Raising a lower bound a few operators at a time: one N–H σ bond and one N–O σ bond of hydroxylamine with its N–O bond stretched to 1.85 Å

Hydroxylamine (H₃NO, SMILES NO), with its N–O bond stretched from 1.43 to 1.85 Å. Bond lengths in Å: N–H3 1.02. We keep 4 electrons in 4 atom-centred combinations of RHF/6-31G* orbitals, and freeze the other 14. They are 1 = sp(N→H3), 2 = s(H3), 3 = p(N→O), 4 = p(O→N).

Let a_p and b_p remove an up and a down electron from orbital p, and E_pq = a_p†a_q + b_p†b_q. Then H = Σ h_pq E_pq + ½ Σ (pq|rs) (E_pq E_rs − δ_qr E_ps) is defined by these rounded integrals, with h_pq = h_qp and (pq|rs) = (qp|rs) = (rs|pq). Any others are set to zero. That can drop small repulsion integrals, apart from their mean field, which we add to h. With that and the rounding, this H is only a model of the active space. Energies are in millihartree.
h11 = −2197, h22 = −1546, h33 = −1971, h44 = −1586, h12 = −463, h13 = −118, h14 = −26, h23 = −4, h24 = −19, h34 = −151
(11|11) = 950, (11|22) = 529, (11|33) = 711, (11|44) = 305, (22|22) = 800, (22|33) = 399, (22|44) = 232, (33|33) = 760, (33|44) = 369, (44|44) = 830
(12|12) = 17, (13|13) = 71, (23|23) = 6, (34|34) = 9
(11|12) = 7, (11|13) = 9, (11|23) = 3, (11|34) = −19, (22|12) = 36, (22|14) = 2, (22|23) = −16, (22|24) = −4, (22|34) = −3, (33|12) = −14, (33|13) = 24, (33|14) = 3, (33|23) = 14, (33|34) = −8, (44|13) = 26, (44|14) = −4, (44|23) = 13, (44|24) = −3, (44|34) = −11
(12|13) = 2, (12|23) = −3, (12|34) = 2, (13|14) = −5, (13|34) = 6

E₀ is the lowest energy of this finite-basis H for N↑ = 2 up and N↓ = 2 down electrons. Write u_p = a_p†a_p and d_p = b_p†b_p for the occupations. ⟨H⟩ is linear in the moments, the expectation values of normal-ordered products, which make up the reduced density matrices (RDMs). As H is real, we can take the state to be real, so that a product and its adjoint have the same moment. We also average every state over exchanging up and down, so that ⟨d1⟩ = ⟨u1⟩ and so on. Minimizing ⟨H⟩ over all values of the moments that meet a chosen set of necessary conditions is a semidefinite program, and gives a lower bound (the variational 2-RDM method, or bootstrap).

The N-representability conditions that we impose are:
- Sum rules: ⟨(N↑ − 2)X⟩ = ⟨(N↓ − 2)X⟩ = 0, where X is 1, a_p†a_q or b_p†b_q.
- Box bounds: a product of occupations has a moment between 0 and 1, and any other moment is within ±0.5.
- ⟨A†A⟩ ≥ 0 for each single operator A that is a product of one or two creators or annihilators.
- The square O†O has ⟨O†O⟩ ≥ 0 for every real combination O of the operators in a chosen basis, so that their moment matrix ⟨A†B⟩ is positive semidefinite. It has a block for each way of changing N↑ and N↓, up to exchanging them: a†a (with b†b and 1), a†b, aa, ba, a†a†, a†b†, a and a†. Complete blocks give the P (pair), Q (hole pair) and G (particle–hole) conditions.

This H is small enough to diagonalize, so we do that first. To make a trial state, we take the main kets of the exact lowest state, and optimize and round their amplitudes. This trial state, which we don't normalize, gives an upper bound. In its kets, pq creates the singlet pair a_p†b_q† + a_q†b_p†, and pp creates a_p†b_p†.
ψ = 100|11 34⟩ + 96|12 34⟩ + 80|11 44⟩ + 65|12 44⟩ + 59|22 34⟩ + 44|12 33⟩ + 43|11 33⟩ + 36|22 44⟩ + 31|22 33⟩ − 9|11 24⟩ + 5|13 24⟩ + 5|14 22⟩ − 4|33 44⟩ − 3|11 23⟩ − 2|13 44⟩ − 2|24 33⟩
Its energy is U ≈ −5765.008, and its correlation energy, counted from the determinant of its most occupied natural orbitals, is 75. The orbitals hold 1.23, 0.78, 0.89 and 1.11 electrons, each rounded separately. By the gap we mean U minus the lower bound, and by a gain or loss a rise or fall of the lower bound. We also solve with complete blocks beforehand, and use that bound and E₀ to judge our progress and decide when to stop.

We start with these operators in the basis:
Complete blocks: aa, ba
The bound is then −6266.

At each step we look for single operators or small groups that would rule out the current minimizer, and shortlist them, mainly by cheap estimates that use ψ. We try each candidate by solving again, and keep the one that raises the bound most per operator. Those that we show or work through are picked afterwards: the winner, and a sample that favours large gains and violations. Choices are made before rounding, and ties or very near ties are broken arbitrarily. Gains, losses and computed bounds follow from the rounded gaps, so a very small gain or loss shows as zero. Moments, matrix entries, weights and other diagnostics are each rounded from unrounded values, so they can disagree in the last digits, or show as zero when small. Numbers are computed in floating point unless they are called proved. Proved bounds are rounded outwards, and the windows between them come from the printed numbers, as do percentages. By the minimizer we mean the optimal moments, taken near their analytic centre if they aren't unique.

The dual solution is a certificate: it writes ⟨H⟩ as the bound plus nonnegative terms, such as weighted squares. A term's slack is its value in ψ, so the slacks add up to the gap and show where the bound, or ψ, falls short. In a tight certificate, an operator's square can therefore have a large weight only if the operator nearly annihilates ψ. A certificate's split into squares isn't unique, so squares that we quote in different places can come from different splits. If a square averages to −v at the minimizer, forcing it up to zero should raise the bound by about kv²/2, where k is its stiffness. A new operator often gains more than that, since it allows other squares too. One extra solve gives the stiffness of every square: 1/k = gᵀ(∇²Φ)⁻¹g, where g is the gradient of that average with respect to the independent moments, and Φ = −μ Σ log det is the interior-point solver's barrier, summed over the blocks and scalar inequalities, at the central path's point with μ = gap/200.

Step 1. The gap is 501. We try 22 candidates, and show 7.
Slack in each block or other part of the certificate, leaving out any that rounds to zero: single operators 180, aa 87, ba 234.
The off-diagonal moments that lower the minimizer's energy most, relative to ψ, are ⟨a1†b3†b1a3⟩ = −0.49 (−0.01 in ψ; coefficient 142 in ⟨H⟩, counting every term with this moment), ⟨a3†a4⟩ = 0.50 (0.43 in ψ; coefficient −604 in ⟨H⟩) and ⟨a1†a2⟩ = 0.496 (0.477 in ψ; coefficient −1852 in ⟨H⟩).
add | lowest eigenvector of the enlarged matrix | eigenvalue −v | eigenvector's square in ψ | k | kv²/2 | gain
a1†b3, a2†b3 | 0.7 a2†b3 + 0.7 a1†b3 | −0.49 | 0.008 | 2500 | 300 | 185
a1†b3, a2†b4 | 0.7 a1†b3 + 0.7 a2†b4 | −0.49 | 0.045 | 3400 | 408 | 214
a1†b4, a2†b4 | 0.7 a1†b4 + 0.7 a2†b4 | −0.49 | 0.015 | 4600 | 552 | 332
a3†b2, a4†b2 | 0.7 a3†b2 + 0.7 a4†b2 | −0.49 | 0.027 | 3500 | 420 | 246
a1†b1†, a1†b2† | 0.7 a1†b1† + 0.7 a1†b2† | −0.49 | 0.020 | 3000 | 360 | 214
a3†b4†, a4†b4† | 0.7 a4†b4† + 0.7 a3†b4† | −0.49 | 0.052 | 4700 | 564 | 302
a4†b3†, a4†b4† | 0.7 a4†b4† + 0.7 a4†b3† | −0.49 | 0.052 | 4700 | 564 | 302
We keep a1†b4 and a2†b4. The operator a2†b4 + 1.3 a1†b4 puts an electron into the bonding combination of s(H3) and sp(N→H3), φ2 + 1.3φ1 (where φ_p is orbital p), which already holds 0.99 up electrons. So its square averages to only 0.013 in ψ, against 0.35 for a2†b4 alone. The new certificate has a2†b4 in the square of a1†b4 + 0.72 a2†b4, with weight 506.

Step 2. The gap is 169.4. We try 24 candidates, and show 8.
Off the diagonal, the energy is lowered most by ⟨d4a1†a3⟩ = −0.22 (0.01 in ψ; coefficient 104 in ⟨H⟩), ⟨a1†b3†b1a3⟩ = −0.13 (−0.01 in ψ; coefficient 142 in ⟨H⟩), ⟨a1†b1†b3a3⟩ = −0.12 (0.00 in ψ; coefficient 142 in ⟨H⟩) and ⟨d4a2†a3⟩ = −0.22 (−0.02 in ψ; coefficient 52 in ⟨H⟩).
The minimizer has ⟨d1a2†a4⟩ = 0.15 (−0.01 in ψ; coefficient 0 in ⟨H⟩), ⟨a1†b4†b2a2⟩ = 0.07 (0.00 in ψ; coefficient 0 in ⟨H⟩), ⟨u2⟩ = 0.40, ⟨u4⟩ = 0.51, ⟨u1d2⟩ = 0.28, ⟨u1d4⟩ = 0.34, ⟨u2d4⟩ = 0.18, ⟨a2†a4⟩ = 0.00 and ⟨d4a1†a2⟩ = 0.24. For O = a1†b4 + 0.8 a1†b2 + 0.7 a2†b4,
⟨O†O⟩ = [⟨u4⟩ − ⟨u1d4⟩] + 0.64[⟨u2⟩ − ⟨u1d2⟩] + 0.49[⟨u4⟩ − ⟨u2d4⟩] + 1.6[⟨a2†a4⟩ − ⟨d1a2†a4⟩] − 1.4⟨d4a1†a2⟩ − 1.12⟨a1†b4†b2a2⟩ = 0.17 + 0.08 + 0.16 − 0.24 − 0.34 − 0.08 = −0.25, against 0.075 in ψ.
Adding a1†b2 would give the enlarged matrix the lowest eigenvalue −0.11, whose eigenvector's square has stiffness 720, which suggests a gain of 4.4. It gains 6.8.
Other candidates:
add | eigenvector | −v | in ψ | k | kv²/2 | gain
a1†a3, a2†a3, b4†b1 | 0.6 b4†b1 + 0.6 a2†a3 + 0.5 a1†a3 | −0.29 | 0.13 | 470 | 20 | 8.2
a3†b1 | 0.6 a1†b4 − 0.6 a3†b1 + 0.5 a2†b4 | −0.29 | 0.13 | 610 | 26 | 12.0
a3†b1, a3†b2, a4†b1 | 0.5 a1†b4 − 0.4 a3†b1 − 0.4 a4†b1 + 0.4 a2†b4 + … | −0.52 | 0.077 | 360 | 49 | 19.1
a3†b2 | 0.7 a1†b4 − 0.6 a3†b2 + 0.4 a2†b4 | −0.27 | 0.10 | 770 | 28 | 11.5
a3†b4 | 0.7 a3†b4 − 0.6 a1†b4 − 0.5 a2†b4 | −0.28 | 0.086 | 380 | 15 | 12.4
a4†b3 | 0.7 a1†b4 + 0.5 a2†b4 − 0.5 a4†b3 | −0.051 | 0.026 | 3700 | 4.8 | 11.8
a1†b1†, a3†b3†, a3†b4† | 0.7 a3†b3† + 0.5 a1†b1† + 0.5 a3†b4† | −0.28 | 0.034 | 1700 | 67 | 24.8
We keep a3†b4, which moves an electron from p(O→N) to p(N→O) and flips its spin.

Step 3. The gap is 157.0. We try 22 candidates, and show 9.
(a) The minimizer has ⟨u3d4⟩ = 0.436 (0.36 in ψ), ⟨u4⟩ = 0.517 (0.56 in ψ), ⟨u3⟩ = 0.53, ⟨u3d3⟩ = 0.05, ⟨a3†a4⟩ = 0.423 and ⟨d3a3†a4⟩ = 0.149. For O = a3†b4 − 0.5 a3†b3,
⟨O†O⟩ = [⟨u4⟩ − ⟨u3d4⟩] + 0.25[⟨u3⟩ − ⟨u3d3⟩] − [⟨a3†a4⟩ − ⟨d3a3†a4⟩] = 0.081 + 0.120 − 0.274 = −0.073, against 0.020 in ψ.
Adding a3†b3 would give eigenvalue −0.073 and stiffness 8200, so we expect 22. It gains 21.9.
(b) The minimizer has ⟨a1†b1†b4a3⟩ = −0.26 (0.00 in ψ; coefficient −20 in ⟨H⟩) and ⟨u3⟩ = 0.53 (0.44 in ψ). For A = a3†b3†, B = a1†b1† and C = a3†b4†,
⟨A†A⟩ = 1 − 2⟨u3⟩ + ⟨u3d3⟩ = 0
⟨A†B⟩ = ⟨a1†b1†b3a3⟩ = −0.10, ⟨B†B⟩ = 1 − 2⟨u1⟩ + ⟨u1d1⟩ = 0.09
⟨A†C⟩ = −⟨a3†a4⟩ + ⟨d3a3†a4⟩ = −0.27, ⟨B†C⟩ = ⟨a1†b1†b4a3⟩ = −0.26, ⟨C†C⟩ = 1 − ⟨u3⟩ − ⟨u4⟩ + ⟨u3d4⟩ = 0.39
So O = A + 0.8B + 0.7C has ⟨O†O⟩ = −0.58, against 0.074 in ψ.
Adding a1†b1†, a3†b3† and a3†b4† would give eigenvalue −0.28 and stiffness 1100, so we expect 43. They gain 22.2.
Gains from other candidates: a1†b1, a2†b1 and a4†b3 → 30.7; a1†b1, a2†b1 and a4†b4 → 29.4; a1†b2 → 17.4; a2†b1 → 10.6; a2†b3 → 11.4; a3†b1 → 6.6; a3†b2 → 6.7.
We keep a3†b3, which flips the spin in p(N→O). The operator a3†b3 − 0.9 a3†b4 takes an electron from the antibonding combination of p(N→O) and p(O→N), φ3 − 0.9φ4, which holds only 0.07 down electrons. So its square averages to only 0.048 in ψ, against 0.36 for a3†b3 alone. The new certificate has a3†b3 in the square of a3†b4 − 0.57 a3†b3 + 0.18 a1†b4 + …, with weight 346, and its cross terms with a3†b3 supply −396 of the coefficient −604 of ⟨a3†a4⟩ in ⟨H⟩.

Step 4. The gap is 135.1. We try 22 candidates, and show 9.
Terms with most slack, taking at most one from each block: the square of b2a2 − 0.67 b3a1 − 0.67 b1a3 + 0.51 b1a1 + … with weight 90 has 56; the square of a4a2 + 0.52 a3a1 − 0.48 a3a2 − 0.36 a4a1 + … with weight 216 has 20.
(a) The minimizer has ⟨a1†b2†b4a3⟩ = −0.32 (0.00 in ψ; coefficient 0 in ⟨H⟩), ⟨u2⟩ = 0.40, ⟨u4⟩ = 0.53, ⟨u1d4⟩ = 0.39 and ⟨u2d3⟩ = 0.25. For O = a1†b4 − a3†b2,
⟨O†O⟩ = [⟨u4⟩ − ⟨u1d4⟩] + [⟨u2⟩ − ⟨u2d3⟩] + 2⟨a1†b2†b4a3⟩ = 0.14 + 0.15 − 0.64 = −0.35, against 0.42 in ψ.
Adding a3†b2 would give eigenvalue −0.29 and stiffness 1000, so we expect 42. It gains 14.7.
(b) The minimizer has ⟨a1†b4†b2a3⟩ = −0.24 (0.01 in ψ; coefficient 0 in ⟨H⟩), ⟨u1d2⟩ = 0.28 and ⟨u3d4⟩ = 0.39. For O = a1†b2 − a3†b4,
⟨O†O⟩ = [⟨u2⟩ − ⟨u1d2⟩] + [⟨u4⟩ − ⟨u3d4⟩] + 2⟨a1†b4†b2a3⟩ = 0.12 + 0.14 − 0.48 = −0.22, against 0.31 in ψ.
Adding a1†b2 would give eigenvalue −0.16 and stiffness 1800, so we expect 23. It gains 14.5.
Gains from other candidates: a1†a4 and b3†b2 → 7.3; a3†b1 → 13.8; a4†b1 → 6.1; a4†b4 → 5.0; a1†b1†, a3†b4† and a4†b4† → 21.4; a1†b1†, a4†b3† and a4†b4† → 21.4; a3†b4† and a4†b4† → 10.4.
We keep a3†b2, which moves an electron from s(H3) to p(N→O) and flips its spin.

Step 5. The gap is 120.4. We try 22 candidates.
Off the diagonal, the energy is lowered most by ⟨a1†a3⟩ = 0.10 (0.01 in ψ; coefficient −472 in ⟨H⟩), ⟨a1†b3†b1a3⟩ = −0.24 (−0.01 in ψ; coefficient 142 in ⟨H⟩) and ⟨d2a1†a2⟩ = 0.11 (0.17 in ψ; coefficient 144 in ⟨H⟩).
As a check, we then solve for each operator not yet in block a†b, with these gains: a1†b1 → 7.0; a1†b2 → 8.8; a1†b3 → 4.8; a2†b1 → 1.2; a2†b2 → 1.3; a2†b3 → 2.3; a3†b1 → 0.5; a4†b1 → 1.6; a4†b2 → 1.1; a4†b3 → 2.4; a4†b4 → 3.6.
The best of these is also the best of our candidates. We keep a1†b2, which moves an electron from s(H3) to sp(N→H3) and flips its spin.

Step 6. The gap is 111.6. We try 22 candidates, and show 9.
The minimizer has ⟨a1†b3†b2a4⟩ = −0.23 (0.00 in ψ; coefficient 0 in ⟨H⟩), ⟨a1†b3†b2a3⟩ = −0.22 (0.00 in ψ; coefficient 0 in ⟨H⟩), ⟨u2u3⟩ = 0.32 (0.17 in ψ), ⟨u1⟩ = 0.56, ⟨u2⟩ = 0.41, ⟨u1u3⟩ = 0.15, ⟨u1u4⟩ = 0.41 and ⟨u1a3†a4⟩ = 0.24. For O = b3†b2 + 0.9 a4†a1 + 0.7 a3†a1,
⟨O†O⟩ = [⟨u2⟩ − ⟨u2u3⟩] + 0.81[⟨u1⟩ − ⟨u1u4⟩] + 0.49[⟨u1⟩ − ⟨u1u3⟩] + 1.8⟨a1†b3†b2a4⟩ + 1.4⟨a1†b3†b2a3⟩ − 1.26⟨u1a3†a4⟩ = 0.09 + 0.12 + 0.20 − 0.41 − 0.31 − 0.30 = −0.61, against 0.26 in ψ.
Adding a3†a1, a4†a1 and b3†b2 would give eigenvalue −0.26 and stiffness 280, so we expect 9.5. They gain 6.1.
Other candidates:
add | eigenvector | −v | in ψ | k | kv²/2 | gain
a2†b1 | 0.6 a1†b2 + 0.5 a2†b1 − 0.5 a3†b4 + 0.2 a3†b2 + … | −0.14 | 0.14 | 810 | 7.9 | 9.7
a2†b1, a4†b4 | 0.5 a1†b2 − 0.5 a4†b4 + 0.5 a2†b1 − 0.4 a3†b3 + … | −0.35 | 0.024 | 150 | 9.2 | 14.0
a2†b2, a4†b3, a4†b4 | 0.6 a1†b2 + 0.5 a2†b2 − 0.4 a4†b3 − 0.4 a3†b3 + … | −0.43 | 0.013 | 98 | 9.1 | 19.1
a4†b2 | 0.7 a3†b2 + 0.6 a4†b2 + 0.4 a1†b2 − 0.1 a3†b3 + … | −0.16 | 0.055 | 860 | 11 | 11.8
a4†b3 | 0.7 a1†b2 − 0.6 a4†b3 − 0.3 a3†b3 + 0.2 a3†b2 + … | −0.21 | 0.061 | 550 | 12 | 8.5
a4†b4 | 0.7 a1†b2 − 0.5 a4†b4 − 0.5 a3†b3 + 0.3 a3†b2 + … | −0.19 | 0.064 | 410 | 7.4 | 6.4
a3†b4†, a4†b4† | 0.9 a4†b4† + 0.5 a3†b4† | −0.14 | 0.002 | 2500 | 25 | 13.5
a4†b3†, a4†b4† | 0.9 a4†b4† + 0.5 a4†b3† | −0.14 | 0.002 | 2500 | 25 | 13.5
We keep a4†b2, which moves an electron from s(H3) to p(O→N) and flips its spin. The operator a4†b2 + 0.9 a3†b2 puts an electron into the bonding combination of p(O→N) and p(N→O), φ4 + 0.9φ3, which already holds 0.93 up electrons. So its square averages to only 0.049 in ψ, against 0.18 for a4†b2 alone. The new certificate has a4†b2 in the square of a3†b4 + 0.94 a3†b2 − 0.8 a3†b3 + 0.79 a4†b2 + …, with weight 69.

Step 7. The gap is 99.8. We try 22 candidates, and show 7.
Terms with most slack: the square of b3a1 + b1a3 − 0.72 b2a2 − 0.43 b1a1 + … with weight 111 has 20; the square of a3a1 + 0.91 a4a2 − 0.71 a3a2 − 0.56 a4a1 + … with weight 171 has 15; the square of a3†b4 − 0.71 a1†b2 − 0.56 a3†b2 − 0.32 a4†b2 + … with weight 85 has 14.
The minimizer has ⟨a2†b3†b2a3⟩ = −0.15 (0.01 in ψ; coefficient 12 in ⟨H⟩), ⟨a1†b3†b2a3⟩ = −0.17 (0.00 in ψ; coefficient 0 in ⟨H⟩), ⟨u2u3⟩ = 0.27 (0.17 in ψ), ⟨u3⟩ = 0.48, ⟨u1u3⟩ = 0.17 and ⟨u3a1†a2⟩ = 0.22. For O = a2†a3 + 0.9 a1†a3 + 0.9 b2†b3,
⟨O†O⟩ = 1.81[⟨u3⟩ − ⟨u2u3⟩] + 0.81[⟨u3⟩ − ⟨u1u3⟩] − 1.8⟨u3a1†a2⟩ + 1.8⟨a2†b3†b2a3⟩ + 1.62⟨a1†b3†b2a3⟩ = 0.38 + 0.25 − 0.40 − 0.27 − 0.28 = −0.32, against 0.27 in ψ.
Adding a1†a3, a2†a3 and b2†b3 would give eigenvalue −0.12 and stiffness 850, so we expect 6.1. They gain 5.1.
Other candidates:
add | eigenvector | −v | in ψ | k | kv²/2 | gain
a1†b1, a2†b1, a4†b3 | 0.6 a4†b3 − 0.5 a2†b1 − 0.4 a1†b1 + 0.4 a3†b3 + … | −0.28 | 0.023 | 410 | 16 | 23.8
a2†b1 | 0.7 a1†b2 + 0.4 a2†b1 − 0.4 a3†b3 − 0.2 a1†b4 + … | −0.077 | 0.083 | 2100 | 6.2 | 8.5
a2†b1, a4†b3 | 0.6 a4†b3 − 0.6 a1†b2 − 0.4 a2†b1 + 0.4 a3†b3 + … | −0.20 | 0.023 | 410 | 8.2 | 22.5
a4†b3 | 0.7 a4†b3 − 0.6 a1†b2 + 0.3 a3†b3 − 0.2 a3†b2 + … | −0.11 | 0.047 | 510 | 3.1 | 6.5
a3†b4†, a4†b4† | 0.9 a4†b4† + 0.4 a3†b4† | −0.093 | 0.0005 | 4600 | 20 | 8.3
a4†b3†, a4†b4† | 0.9 a4†b4† + 0.4 a4†b3† | −0.093 | 0.0005 | 4600 | 20 | 8.3
We keep a2†b1 and a4†b3. To see why a1†b2 and a2†b1 go together, note that a1†b2|22 34⟩ = −a2†b1|11 34⟩. These kets have amplitudes 59 and 100 in ψ, so they cancel in a1†b2 + 0.59 a2†b1. Its square averages to 0.0030 in ψ, against 0.11 for a1†b2 alone. The new certificate has a2†b1 in the square of a3†b4 − 0.92 a3†b3 − 0.68 a4†b3 + 0.54 a1†b2 − 0.45 a2†b4 + 0.35 a2†b1 + …, with weight 105, and its cross terms with a2†b1 supply −33 of the coefficient −104 of ⟨a1†a4⟩ in ⟨H⟩.

Step 8. The gap is 77.3. We try 22 candidates, and show 9.
Slack by part: single operators 1, a†b 15, aa 27, ba 34.
Off the diagonal, the energy is lowered most by ⟨a1†a3⟩ = 0.05 (0.01 in ψ; coefficient −472 in ⟨H⟩), ⟨d2a1†a2⟩ = 0.12 (0.17 in ψ; coefficient 144 in ⟨H⟩) and ⟨a1†b3†b1a3⟩ = −0.05 (−0.01 in ψ; coefficient 142 in ⟨H⟩).
The minimizer has ⟨u4d4⟩ = 0.11 (0.19 in ψ), ⟨d4a3†a4⟩ = 0.20 (0.26 in ψ; coefficient −44 in ⟨H⟩), ⟨u3⟩ = 0.47, ⟨u4⟩ = 0.553, ⟨u3d4⟩ = 0.38 and ⟨a3†a4⟩ = 0.40. For O = a4†b4† + 0.4 a4†b3†,
⟨O†O⟩ = [1 − 2⟨u4⟩ + ⟨u4d4⟩] + 0.16[1 − ⟨u3⟩ − ⟨u4⟩ + ⟨u3d4⟩] + 0.8[⟨d4a3†a4⟩ − ⟨a3†a4⟩] = 0.004 + 0.057 − 0.160 = −0.099, against 0.002 in ψ.
Adding a4†b3† and a4†b4† would give eigenvalue −0.090 and stiffness 4000, so we expect 16. They gain 8.4.
Other candidates:
add | eigenvector | −v | in ψ | k | kv²/2 | gain
a1†b1 | 0.6 a4†b3 − 0.5 a1†b1 − 0.3 a2†b1 − 0.3 a4†b2 + … | −0.035 | 0.0053 | 1400 | 0.9 | 1.3
a1†b3 | 0.7 a2†b4 + 0.6 a1†b3 + 0.4 a1†b4 + 0.09 a1†b2 + … | −0.081 | 0.019 | 1900 | 6.2 | 9.4
a3†b1 | 0.7 a4†b2 + 0.6 a3†b1 + 0.2 a1†b2 − 0.2 a4†b3 + … | −0.076 | 0.034 | 2700 | 7.8 | 8.1
a4†b4 | 0.6 a4†b3 − 0.5 a3†b2 − 0.4 a4†b4 − 0.4 a4†b2 + … | −0.033 | 0.013 | 3000 | 1.6 | 2.6
a3†b3†, a3†b4†, a4†b4† | 0.8 a4†b4† + 0.5 a3†b4† + 0.3 a3†b3† | −0.10 | 0.003 | 2700 | 14 | 12.5
a3†b3†, a4†b3†, a4†b4† | 0.8 a4†b4† + 0.5 a4†b3† + 0.3 a3†b3† | −0.10 | 0.003 | 2700 | 14 | 12.5
a3†b4†, a4†b3†, a4†b4† | 0.9 a4†b4† + 0.2 a3†b4† + 0.2 a4†b3† | −0.10 | 0.001 | 2900 | 15 | 8.4
a3†b4†, a4†b4† | 0.9 a4†b4† + 0.4 a3†b4† | −0.090 | 0.0005 | 4000 | 16 | 8.4
We keep a1†b3, which moves an electron from p(N→O) to sp(N→H3) and flips its spin.

Step 9. The gap is 67.9. We try 22 candidates, and show 4.
Terms with most slack: the square of b2a2 + 0.84 b1a1 − 0.55 b2a1 − 0.55 b1a2 + … with weight 296 has 16; the square of a3a1 + 0.72 a4a2 − 0.71 a3a2 − 0.47 a4a1 + … with weight 206 has 15; the square of a1†b4 + 0.72 a2†b4 + 0.13 a1†b3 − 0.12 a3†b2 + … with weight 479 has 7.
Gains from some candidates: a1†b1 → 1.6; a2†b3 → 2.5; a4†b1 → 2.2; a4†b3† and a4†b4† → 3.1.
A larger group can help where its members can't. So when progress is slow, we may also add many of a block's operators at once, and repeatedly drop those that the certificate needs least. Of the groups along the way that are small enough for one step (never over 14) and keep over 15% of the gain that the pruning starts with, we take the one that gains most per operator. Blocks that are hardly violated or lack fewer than four operators are left out. A dash means that the operators added gain too little to be worth pruning, or that pruning left no such group.
block | lowest eigenvalue if complete | missing operators | gain from all | group left by pruning | its gain | per operator
a†a | −0.22 | 33 | 62.9 | 1, u2, u4, b1†b2, d2, b4†b3, d4 | 29.8 | 4.3
a†b | −0.064 | 6 | 12.1 | a2†b2, a2†b3 | 7.3 | 3.7
a†b† | −0.10 | 16 | 15.1 | a1†b1†, a1†b2†, a2†b2†, a3†b3†, a4†b3†, a4†b4† | 12.2 | 2.0
We keep the constant, u2, u4, b1†b2, d2, b4†b3 and d4.

Step 10. The gap is 38.1. We try 34 candidates, and show 7.
Off the diagonal, the energy is lowered most by ⟨a1†a3⟩ = 0.043 (0.014 in ψ; coefficient −472 in ⟨H⟩), ⟨a1†b3†b1a3⟩ = −0.06 (−0.01 in ψ; coefficient 142 in ⟨H⟩), ⟨a1†b1†b3a3⟩ = −0.05 (0.00 in ψ; coefficient 142 in ⟨H⟩) and ⟨d2a1†a2⟩ = 0.145 (0.174 in ψ; coefficient 144 in ⟨H⟩).
The minimizer has ⟨a1†b3†b1a4⟩ = −0.07 (0.00 in ψ; coefficient −20 in ⟨H⟩) and ⟨a1†b3†b1a3⟩ = −0.06 (−0.01 in ψ; coefficient 142 in ⟨H⟩). For A = a4†b3, B = a1†b1, C = a2†b1 and D = a3†b3,
⟨A†A⟩ = ⟨u3⟩ − ⟨u3d4⟩ = 0.075
⟨A†B⟩ = −⟨a1†b3†b1a4⟩ = 0.069, ⟨B†B⟩ = ⟨u1⟩ − ⟨u1d1⟩ = 0.32
⟨A†C⟩ = −⟨a1†b4†b2a3⟩ = 0.010, ⟨B†C⟩ = −⟨d1a1†a2⟩ = −0.28, ⟨C†C⟩ = ⟨u1⟩ − ⟨u1d2⟩ = 0.31
⟨A†D⟩ = −⟨d3a3†a4⟩ = −0.162, ⟨B†D⟩ = −⟨a1†b3†b1a3⟩ = 0.06, ⟨C†D⟩ = −⟨a1†b3†b2a3⟩ = 0.00, ⟨D†D⟩ = ⟨u3⟩ − ⟨u3d3⟩ = 0.38
So O = A − 0.7B − 0.6C + 0.5D has ⟨O†O⟩ = −0.11, against 0.003 in ψ.
Adding a1†b1 would give eigenvalue −0.078 and stiffness 720, so we expect 2.2. It gains 2.5.
Other candidates:
add | eigenvector | −v | in ψ | k | kv²/2 | gain
a3†a2 | 0.5 b1†b2 + 0.4 d2 − 0.1 a3†a2 − 0.7 + … | −0.0016 | 0.0090 | 240000 | 0.3 | 0.8
u3 | 0.5 b1†b2 + 0.5 d2 − 0.5 u3 − 0.3 u4 + … | −0.0060 | 0.0064 | 20000 | 0.4 | 0.6
b3†b4 | 0.6 d4 + 0.4 u4 + 0.2 b3†b4 − 0.6 + … | −0.012 | 0.0024 | 73000 | 5.3 | 5.8
a2†b2 | 0.6 a4†b3 + 0.6 a2†b2 − 0.4 a2†b1 + 0.2 a1†b2 + … | −0.059 | 0.0022 | 2000 | 3.5 | 3.0
a2†b3 | 0.6 a1†b3 + 0.5 a2†b3 + 0.4 a3†b4 − 0.3 a3†b3 + … | −0.027 | 0.010 | 7600 | 2.8 | 2.5
a4†b3†, a4†b4† | 0.9 a4†b4† + 0.4 a4†b3† | −0.035 | 0.0007 | 6900 | 4.2 | 4.2
We keep b3†b4, which moves an electron from p(O→N) to p(N→O).

Step 11. The gap is 32.3. We try 38 candidates, and show 11.
Terms with most slack: the square of b3a3 + 0.77 b1a1 + 0.76 b2a2 − 0.49 b2a1 + … with weight 222 has 7; the square of d2 + 0.98 b1†b2 + 0.93 d4 − 1.78 + … with weight 190 has 6.
(a) The minimizer has ⟨u1d3⟩ = 0.287 (0.260 in ψ), ⟨d3a1†a2⟩ = 0.231 (0.214 in ψ; coefficient −56 in ⟨H⟩), ⟨a1†b2†b3a3⟩ = −0.047 (0.00 in ψ; coefficient 0 in ⟨H⟩), ⟨u2⟩ = 0.39, ⟨u3⟩ = 0.458, ⟨u2d3⟩ = 0.196 and ⟨a2†b2†b3a3⟩ = −0.02. For O = a1†b3 + 0.8 a2†b3 − 0.3 a3†b2,
⟨O†O⟩ = [⟨u3⟩ − ⟨u1d3⟩] + 0.64[⟨u3⟩ − ⟨u2d3⟩] + 0.09[⟨u2⟩ − ⟨u2d3⟩] − 1.6⟨d3a1†a2⟩ + 0.6⟨a1†b2†b3a3⟩ + 0.48⟨a2†b2†b3a3⟩ = 0.171 + 0.168 + 0.017 − 0.370 − 0.028 − 0.010 = −0.052, against 0.023 in ψ.
Adding a2†b3 would give eigenvalue −0.053 and stiffness 5600, so we expect 7.9. It gains 8.0.
(b) The minimizer has ⟨d3a1†a2⟩ = 0.2307 (0.214 in ψ; coefficient −56 in ⟨H⟩), ⟨u2d3⟩ = 0.1955 (0.184 in ψ), ⟨u2⟩ = 0.3892, ⟨u4⟩ = 0.547, ⟨u1u2⟩ = 0.0028, ⟨u2d4⟩ = 0.2076, ⟨u3u4⟩ = 0.0072 and ⟨d4a1†a2⟩ = 0.2567. For O = b1†b2 − 0.8 u3 − 0.8 u4 + 0.8 d2,
⟨O†O⟩ = [⟨u2⟩ − ⟨u1u2⟩] + 0.64⟨u3⟩ + 0.64⟨u4⟩ + 0.64⟨u2⟩ − 1.6⟨d3a1†a2⟩ − 1.6⟨d4a1†a2⟩ + 1.28⟨u3u4⟩ − 1.28⟨u2d3⟩ − 1.28⟨u2d4⟩ = 1.2787 (diagonal) − 1.2866 (cross terms) = −0.0079, against 0.016 in ψ.
Adding u3 would give eigenvalue −0.017 and stiffness 13000, so we expect 1.9. It gains 3.5.
Gains from other candidates: a1†a2 → 3.8; a3†a2 → 0.7; a3†a4 → 0.6; a4†a2 → 0.5; b2†b1 → 3.5; a1†b1 → 3.1; a4†b1 → 1.5; a4†b4 → 2.4; a1†b1†, a1†b2† and a3†b3† → 6.0.
We keep a2†b3, which moves an electron from p(N→O) to s(H3) and flips its spin. The operator a2†b3 + 1.3 a1†b3 puts an electron into the bonding combination of s(H3) and sp(N→H3), φ2 + 1.3φ1, which already holds 0.99 up electrons. So its square averages to only 0.013 in ψ, against 0.26 for a2†b3 alone. The new certificate has a2†b3 in the square of a1†b3 + 0.93 a2†b3 − 0.28 a3†b2 − 0.08 a3†b3 + …, with weight 136, and its cross terms with a2†b3 supply 20 of the coefficient 56 of ⟨d3a2†a3⟩ in ⟨H⟩.

Step 12. The gap is 24.26. We try 36 candidates.
Off the diagonal, the energy is lowered most by ⟨a1†b3†b1a3⟩ = −0.07 (−0.01 in ψ; coefficient 142 in ⟨H⟩), ⟨a1†b1†b3a3⟩ = −0.05 (0.00 in ψ; coefficient 142 in ⟨H⟩) and ⟨a1†a3⟩ = 0.025 (0.014 in ψ; coefficient −472 in ⟨H⟩).
As a check, we then solve for each operator not yet in block a†a, with these gains: u1 → 1.31; a1†a2 → 1.01; a1†a3 → 0.15; a1†a4 → 0.12; a2†a1 → 4.42; a2†a3 → 0.14; a2†a4 → 0.02; a3†a1 → 0.32; a3†a2 → 0.39; u3 → 1.31; a3†a4 → 0.66; a4†a1 → 0.12; a4†a2 → 0.13; a4†a3 → 0.95; d1 → 0.05; b1†b3 → 0.08; b1†b4 → 0.10; b2†b1 → 4.33; b2†b3 → 0.33; b2†b4 → 0.05; b3†b1 → 0.01; b3†b2 → 0.03; d3 → 0.05; b4†b1 → 0.22; b4†b2 → 0.23.
And for each not yet in block a†b: a1†b1 → 6.35; a2†b2 → 4.80; a3†b1 → 1.07; a4†b1 → 1.07; a4†b4 → 1.15.
The best of these is also the best of our candidates. We keep a1†b1, which flips the spin in sp(N→H3). The operator a1†b1 + 0.8 a2†b1 puts an electron into the bonding combination of sp(N→H3) and s(H3), φ1 + 0.8φ2, which already holds 0.99 up electrons. So its square averages to only 0.0062 in ψ, against 0.28 for a1†b1 alone. The new certificate has a1†b1 in the square of a1†b1 − 0.97 a1†b2 + 0.43 a2†b1 − 0.15 a3†b3 + …, with weight 352, and its cross terms with a1†b1 supply −680 of the coefficient −1852 of ⟨a1†a2⟩ in ⟨H⟩.

Step 13. The gap is 17.91. We try 36 candidates, and show 8.
Slack by part: a†a 3.9, a†b 7.9, aa 2.1, ba 4.0.
Terms with most slack: the square of a1†b4 + 0.85 a1†b3 + 0.73 a2†b3 + 0.73 a2†b4 + … with weight 173 has 4.5; the square of d4 + 0.54 u4 − 0.46 b4†b3 − 1.11 + … with weight 616 has 3.4; the square of b1a1 − 0.47 b2a1 − 0.47 b1a2 + 0.23 b3a3 + … with weight 418 has 1.7.
Off the diagonal, the energy is lowered most by ⟨a1†a3⟩ = 0.025 (0.014 in ψ; coefficient −472 in ⟨H⟩), ⟨a1†b1†b3a3⟩ = −0.035 (−0.003 in ψ; coefficient 142 in ⟨H⟩), ⟨a1†b3†b1a3⟩ = −0.035 (−0.011 in ψ; coefficient 142 in ⟨H⟩) and ⟨d2a1†a2⟩ = 0.163 (0.174 in ψ; coefficient 144 in ⟨H⟩).
add | eigenvector | −v | in ψ | k | kv²/2 | gain
a2†a1 | 0.5 u2 + 0.4 d2 − 0.3 a2†a1 − 0.6 + … | −0.0041 | 0.0019 | 580000 | 4.9 | 2.78
a2†a3 | 0.6 b1†b2 − 0.5 d4 + 0.4 d2 − 0.05 a2†a3 + … | −0.00071 | 0.0043 | 240000 | 0.06 | 0.11
a4†a3 | 0.5 d4 + 0.4 u4 − 0.2 a4†a3 − 0.7 + … | −0.0037 | 0.0012 | 260000 | 1.8 | 1.49
d1 | 0.6 d4 − 0.4 d1 + 0.4 u4 − 0.3 b4†b3 + … | −0.0011 | 0.0027 | 230000 | 0.14 | 0.42
b2†b1 | 0.7 d2 + 0.5 b1†b2 − 0.3 b2†b1 − 0.3 + … | −0.0044 | 0.0029 | 78000 | 0.76 | 2.33
a4†b1 | 0.5 a4†b1 − 0.5 a1†b3 − 0.4 a4†b2 − 0.4 a2†b3 + … | −0.017 | 0.010 | 2800 | 0.40 | 0.62
a4†b4 | 0.5 a4†b4 + 0.5 a2†b1 + 0.4 a1†b1 + 0.3 a1†b2 + … | −0.080 | 0.0064 | 61 | 0.20 | 0.64
a4†b3†, a4†b4† | 0.9 a4†b4† + 0.4 a4†b3† | −0.0085 | 0.00045 | 25000 | 0.90 | 0.80
We keep a2†a1, which moves an electron from sp(N→H3) to s(H3).

Step 14. The gap is 15.13. We try 34 candidates, and show 9.
add | eigenvector | −v | in ψ | k | kv²/2 | gain
u1 | 0.6 d4 − 0.5 u1 − 0.4 u2 + 0.3 u4 + … | −0.0062 | 0.0020 | 70000 | 1.3 | 1.93
a1†a3, a2†a3 | 0.5 b1†b2 + 0.4 d2 − 0.4 a1†a3 + 0.3 u2 + … | −0.0057 | 0.0025 | 25000 | 0.41 | 0.93
u3 | 0.5 u4 − 0.4 b1†b2 + 0.4 u3 + 0.4 d4 + … | −0.0043 | 0.0012 | 86000 | 0.80 | 1.93
a3†a4 | 0.6 d4 + 0.5 u4 − 0.3 b4†b3 + 0.2 a3†a4 + … | −0.0042 | 0.0013 | 160000 | 1.4 | 1.64
b2†b1 | 0.6 d2 − 0.5 d4 + 0.4 b1†b2 − 0.2 b2†b1 + … | −0.0011 | 0.0014 | 48000 | 0.03 | 0.24
a3†b1, a4†b1 | 0.5 a4†b1 − 0.4 a1†b3 − 0.4 a1†b4 + 0.4 a3†b1 + … | −0.053 | 0.017 | 1000 | 1.4 | 1.41
a4†b1 | 0.5 a4†b1 − 0.5 a1†b3 − 0.4 a4†b2 − 0.4 a2†b3 + … | −0.033 | 0.011 | 2600 | 1.4 | 1.23
a4†b4 | 0.5 a4†b4 + 0.5 a1†b1 + 0.4 a2†b1 + 0.3 a3†b4 + … | −0.032 | 0.0045 | 150 | 0.08 | 0.94
a4†b3†, a4†b4† | 0.9 a4†b4† + 0.4 a4†b3† | −0.011 | 0.0004 | 28000 | 1.7 | 1.69
We keep u1, which counts the up electrons in sp(N→H3).

Step 15. The gap is 13.20. We try 33 candidates, and show 9.
(a) The minimizer has ⟨a2†b3†b2a4⟩ = −0.005 (0.002 in ψ; coefficient 0 in ⟨H⟩) and ⟨a1†b4†b2a3⟩ = 0.016 (0.007 in ψ; coefficient 0 in ⟨H⟩). For A = a4†b3, B = a2†b1, C = a2†b2 and D = a3†b4,
⟨A†A⟩ = ⟨u3⟩ − ⟨u3d4⟩ = 0.077
⟨A†B⟩ = −⟨a1†b4†b2a3⟩ = −0.0160, ⟨B†B⟩ = ⟨u1⟩ − ⟨u1d2⟩ = 0.325
⟨A†C⟩ = −⟨a2†b3†b2a4⟩ = 0.0051, ⟨B†C⟩ = ⟨a1†a2⟩ − ⟨d2a1†a2⟩ = 0.3030, ⟨C†C⟩ = ⟨u2⟩ − ⟨u2d2⟩ = 0.288
⟨A†D⟩ = −⟨a3†b3†b4a4⟩ = −0.115, ⟨B†D⟩ = −⟨a1†b3†b2a4⟩ = 0.013, ⟨C†D⟩ = −⟨a2†b3†b2a4⟩ = 0.005, ⟨D†D⟩ = ⟨u4⟩ − ⟨u3d4⟩ = 0.190
So O = A + 0.9B − 0.9C + 0.6D has ⟨O†O⟩ = −0.016, against 0.0061 in ψ.
Adding a2†b2 would give eigenvalue −0.014 and stiffness 10000, so we expect 1.0. It gains 1.45.
(b) The minimizer has ⟨a1†b1†b3a3⟩ = −0.04 (0.00 in ψ; coefficient 142 in ⟨H⟩) and ⟨a1†b1†b4a3⟩ = −0.018 (0.005 in ψ; coefficient −20 in ⟨H⟩). For A = a3†b3†, B = a4†b3† and C = a1†b1†,
⟨A†A⟩ = 1 − 2⟨u3⟩ + ⟨u3d3⟩ = 0.188
⟨A†B⟩ = −⟨a3†a4⟩ + ⟨d3a3†a4⟩ = −0.261, ⟨B†B⟩ = 1 − ⟨u3⟩ − ⟨u4⟩ + ⟨u3d4⟩ = 0.366
⟨A†C⟩ = ⟨a1†b1†b3a3⟩ = −0.044, ⟨B†C⟩ = ⟨a1†b1†b4a3⟩ = −0.018, ⟨C†C⟩ = 1 − 2⟨u1⟩ + ⟨u1d1⟩ = 0.10
So O = A + 0.7B + 0.5C has ⟨O†O⟩ = −0.030, against 0.031 in ψ.
Adding a1†b1†, a3†b3† and a4†b3† would give eigenvalue −0.017 and stiffness 5200, so we expect 0.75. They gain 0.87.
Gains from other candidates: a1†a2 → 1.01; a3†a1, b1†b3 and b2†b3 → 1.37; a4†a3 → 0.43; a3†b1 → 1.05; a4†b1 → 0.96; a4†b4 → 1.13; a3†b4† and a4†b4† → 0.23.
We keep a2†b2, which flips the spin in s(H3). Note that a1†b2|22 34⟩ = −a2†b2|12 34⟩. These kets have amplitudes 59 and 96 in ψ, so they cancel in a1†b2 + 0.61 a2†b2. Its square averages to 0.0010 in ψ, against 0.11 for a1†b2 alone. The new certificate has a2†b2 in the square of a1†b2 + 0.72 a2†b2 − 0.55 a2†b1 − 0.13 a2†b4 + …, with weight 324, and its cross terms with a2†b2 supply −58 of the coefficient −76 of ⟨a2†a4⟩ in ⟨H⟩.

Step 16. The gap is 11.75. We try 31 candidates, and show 7.
Terms with most slack: the square of a1†b3 + 0.79 a2†b3 + 0.39 a1†b4 + 0.34 a2†b4 + … with weight 157 has 2.9; the square of d4 + 0.55 u4 + 0.46 d2 − 1.04 + … with weight 491 has 1.5.
Off the diagonal, the energy is lowered most by ⟨a1†b1†b3a3⟩ = −0.04 (0.00 in ψ; coefficient 142 in ⟨H⟩), ⟨a1†a3⟩ = 0.023 (0.014 in ψ; coefficient −472 in ⟨H⟩) and ⟨a1†a4⟩ = 0.034 (0.014 in ψ; coefficient −104 in ⟨H⟩).
add | eigenvector | −v | in ψ | k | kv²/2 | gain
a3†a4 | 0.5 b1†b2 + 0.4 d2 − 0.4 u4 − 0.3 a3†a4 + … | −0.0027 | 0.0010 | 71000 | 0.26 | 0.42
b1†b3, b2†b3 | 0.6 d4 − 0.4 b1†b3 − 0.4 b4†b3 − 0.4 + … | −0.0051 | 0.0024 | 36000 | 0.47 | 0.86
a3†b1 | 0.5 a1†b4 − 0.5 a3†b1 + 0.4 a3†b2 + 0.3 a2†b4 + … | −0.017 | 0.0091 | 4000 | 0.58 | 0.55
a3†b1, a4†b1 | 0.5 a4†b1 − 0.4 a1†b3 + 0.4 a3†b1 − 0.4 a1†b4 + … | −0.033 | 0.014 | 1000 | 0.54 | 0.74
a4†b1 | 0.5 a1†b3 − 0.5 a4†b1 + 0.4 a4†b2 + 0.3 a1†b4 + … | −0.019 | 0.010 | 2700 | 0.49 | 0.69
a4†b4 | 0.6 a4†b4 + 0.4 a1†b1 + 0.4 a1†b2 + 0.3 a2†b2 + … | −0.10 | 0.003 | 38 | 0.19 | 1.03
a1†b1†, a1†b2†, a3†b3† | 0.8 a1†b1† + 0.5 a1†b2† + 0.2 a3†b3† | −0.014 | 0.010 | 26000 | 2.5 | 2.57
We keep a4†b4, which flips the spin in p(O→N). The new certificate has a4†b4 in the square of a1†b4 + 0.84 a2†b4 − 0.42 a4†b3 + 0.4 a4†b4 + …, with weight 79.

With 24 operators added, the bound is −5775.73 and the gap is 10.72. We stop here to keep the program small.

To judge what completing one block would gain, we can add up kv²/2 over the negative eigenvectors that it would have at the last minimizer:
block | lowest eigenvalue | Σ kv²/2 | gain
a†a | −0.046 | 3.1 | 6.97
a†b | −0.041 | 1.2 | 1.04
a†a† | 0 | 0 | 0.00
a†b† | −0.070 | 2.8 | 5.01
Completing every block, which gives all of P, Q and G, would leave a gap of 2.374. Adding the T1 and T2 conditions as well, ⟨O†O + OO†⟩ ≥ 0 for every cubic O, would leave 0.313.

A cheaper search takes the candidate with the highest score per operator at each step, without trying the others. Let −v be the lowest eigenvalue that the candidate's block would have at the minimizer, and s the average in ψ of that eigenvector's square. From the same start, each score picks up to 17 operators, and stops sooner if it finds no candidate that fits. These are its picks, and the gap after each:
By the violation v: a1†b1†, a1†b2†, a2†b1† and a2†b2† → 209.6; a3†b4† → 175.6; a3†b1† and a3†b2† → 120.0; a1†b4† → 102.9; a4†b4† → 80.4; a3†b3† → 68.0; a1†b3† → 55.1; a2†b4†, a4†b1† and a4†b2† → 54.2; a2†b3† → 54.2; a4†b3 and a4†b4 → 53.4.
By the relative violation v/(v + s): a1†b2† and a2†b2† → 256.1; a1†b1† → 210.8; a3†b3† → 166.5; a3†b4† → 166.0; a4†b4† → 107.1; a1†b4† → 95.1; a1†b3† → 80.7; a2†b3† → 78.4; a4†b1† → 65.5; a4†b2† → 60.4; a3†b1† → 54.5; a3†b2† → 54.2; a4†b3 and a4†b4 → 53.5; a2†b1 → 53.5; a2†b2 → 53.2.
By their product v²/(v + s): a1†b1†, a1†b2†, a2†b1† and a2†b2† → 209.6; a3†b3† and a3†b4† → 165.4; a4†b4† → 106.1; a1†b4† → 94.2; a1†b3†, a3†b1† and a4†b1† → 64.8; a2†b3† → 54.6; a2†b4† and a4†b2† → 54.3; a4†b3 and a4†b4 → 53.7; a3†b2† → 53.4.
By the estimate kv²/2, capped at gap × v/(v + s): a1†b4 and a2†b4 → 169.4; a3†b2 → 157.9; a1†b1, a3†b3 and a4†b4 → 134.1; a4†b1 → 119.7; a4†b3 → 98.9; a1†b3 → 84.4; a2†b3 → 77.3; a1†b2 → 69.5; a3†b4 → 64.6; a2†b1 → 59.2; a3†b4† and a4†b4† → 54.7; a3†b1 → 53.5; a2†b2 → 52.9.
The search above, which also added many operators at once and pruned them, left 38.1 after 17 operators.

The sum-of-squares certificate for the conditions that we chose, rounded to rational numbers and verified in exact arithmetic, proves E₀ ≥ −5775.73. These are some of its main squares:
weight | operator | slack
544 | d4 + 0.51 u4 − 0.47 b4†b3 − 0.56 + … | 1.2
446 | a1†b2 + 0.57 a2†b2 − 0.52 a1†b1 − 0.46 a2†b1 + … | 0.3
307 | u2 + 0.93 b1†b2 + 0.87 d2 − 1.13 + … | 1.1
250 | b1a1 − 0.47 b2a1 − 0.47 b1a2 + 0.28 b3a3 + … | 1.3
173 | b2a1 − b1a2 − 0.1 b2a3 + 0.1 b3a2 + … | 0.2
157 | a1†b3 + 0.84 a2†b3 + 0.3 a1†b1 + 0.25 a2†b1 + … | 2.6

With the trial state, we have proved −5775.73 ≤ E₀ ≤ −5765.00, a window of 10.73, or 14% of ψ's correlation energy. Our earlier diagonalization gave E₀ ≈ −5765.32, so the lower bound is off by 10.41 and the upper by 0.32.